Moment bounds for a triangle of two-orbital ions with nine electrons

The cluster has six orbitals and nine electrons, with model parameters in eV:
- ions A, B and C: orbitals a and b at ε = 0; U = 4, J = 0.8
Each atom has Σ εᵢnᵢ + U Σ nᵢ↑nᵢ↓, plus Kanamori's (U − 5J/2)nᵢnⱼ − 2J Sᵢ·Sⱼ + J(c†ᵢ↑c†ᵢ↓cⱼ↓cⱼ↑ + h.c.) for each pair of its orbitals. The hopping −t Σσ (c†ᵢσ cⱼσ + h.c.) has t = 0.6 for A(a)–B(a), B(a)–C(a) and A(a)–C(a).

E(S) is this finite model's lowest energy with total spin S, measured from 24 eV, the rounded minimum without hopping. Do high-degree operators on single atoms or bilinears between atoms give the better lower bound?

Bounds are rounded outwards (lower ones down, upper ones up, after a tiny safety margin that can shift even round values). Gaps and percentages come from the printed numbers, and those marked ≤ are rounded up.

Writing n(s) for n electrons with spin s, the interacting atoms have these lowest energies at and near their fillings:
- A, B and C: 2(0) at 3.2; 2(1) at 1.6; 3(1/2) at 8; 4(0) at 16

Without hopping, a lowest state has 3(1/2) on A, 3(1/2) on B and 3(1/2) on C, at 8 + 8 + 8. With it, numerical eigenvectors give E(1/2) ≤ −0.5246 and E(3/2) ≤ −0.4848. For certified lower bounds we minimize ⟨H⟩ over symmetric moments that make ⟨X†Y⟩ positive semidefinite for X and Y in one list for the whole cluster, in a state annihilated by Σnᵢ − 9, by the total Sᶻ − S and S⁺, and by operators that lead to an impossible sector. The list always has 1, c, c† and the bilinears within each atom.

One route adds the bilinears between atoms, which gives the D, Q and G conditions. The other makes each interacting atom's density matrix positive, and adds the spin-½ parts of its cubic operators c†cc and quintic ones c†c†ccc, with adjoints, in which just one orbital, a hopping one, appears an odd number of times. For example, with A's orbitals numbered in order, the commutator of c₁↑ with that atom's energy is 4n₁↓c₁↑ + 1.6n₂↑c₁↑ + 2.4n₂↓c₁↑ − 0.8S⁻₂c₁↓ + 0.8c†₁↓c₂↓c₂↑. Spin dressing adds Sᶻc↑ + S⁻c↓, with an ion's spin and another atom's hopping electron.

constraints | moments for each S | seconds | E(1/2) ≥ | E(3/2) ≥ | gap/|E(1/2)|
atomic density matrices | 35, 35 | 0.1 | −1.801 | −1.201 | 243%
those + cubic | 63, 63 | 0.3 | −0.902 | −0.5113 | 72%
those + cubic + quintic | 123, 123 | 0.4 | −0.866 | −0.5112 | 65%
DQG | 52, 52 | 0.2 | −0.6098 | −0.5389 | 16%
DQG + atomic density matrices | 57, 57 | 0.4 | −0.6098 | −0.5389 | 16%
both routes | 137, 137 | 0.9 | −0.6098 | −0.4930 | 16%
both + spin dressing | 177, 177 | 1.2 | −0.5703 | −0.4904 | 8.7%

For the doublet, which hopping takes down to −0.525 eV, the atomic route leaves 4.0 times the gap that DQG does. The trial states put the quartet 39.8 meV above the doublet, and the table proves at least 34.2 meV. These are some uncertified optimal moments for S = 1/2, each rounded on its own, where a hop is Σσ (c†c + h.c.).

mean of | first row | with cubic | DQG | last row | trial state, symmetrized
electrons in A(a) | 1.000 | 1.179 | 1.199 | 1.166 | 1.003
electrons in A(b) | 2.000 | 1.821 | 1.801 | 1.834 | 1.997
spin squared on A | 0.750 | 0.754 | 0.728 | 0.714 | 0.689
hop A(a)–B(a) | 1.000 | 0.737 | 0.525 | 0.541 | 0.544
spin product of A and B | −0.250 | −0.252 | −0.239 | −0.232 | −0.219

Scaling every hopping changes the comparison as follows.

S | factor | E(S) ≤ | with cubic | gap | DQG | gap
1/2 | 0.25 | −0.0422 | −0.0888 | 110% | −0.0619 | 47%
1/2 | 0.5 | −0.1488 | −0.305 | 105% | −0.2050 | 38%
1/2 | 2 | −1.7744 | −2.329 | 31% | −1.7817 | 0.41%
1/2 | 4 | −4.98077 | −5.420 | 8.8% | −4.98089 | ≤0.01%
3/2 | 0.25 | −0.0303 | −0.0412 | 36% | −0.0414 | 37%
3/2 | 0.5 | −0.1262 | −0.1535 | 22% | −0.1572 | 25%
3/2 | 2 | −1.5088 | −1.5206 | 0.78% | −1.5597 | 3.4%
3/2 | 4 | −3.8176 | −3.8241 | 0.17% | −3.8505 | 0.86%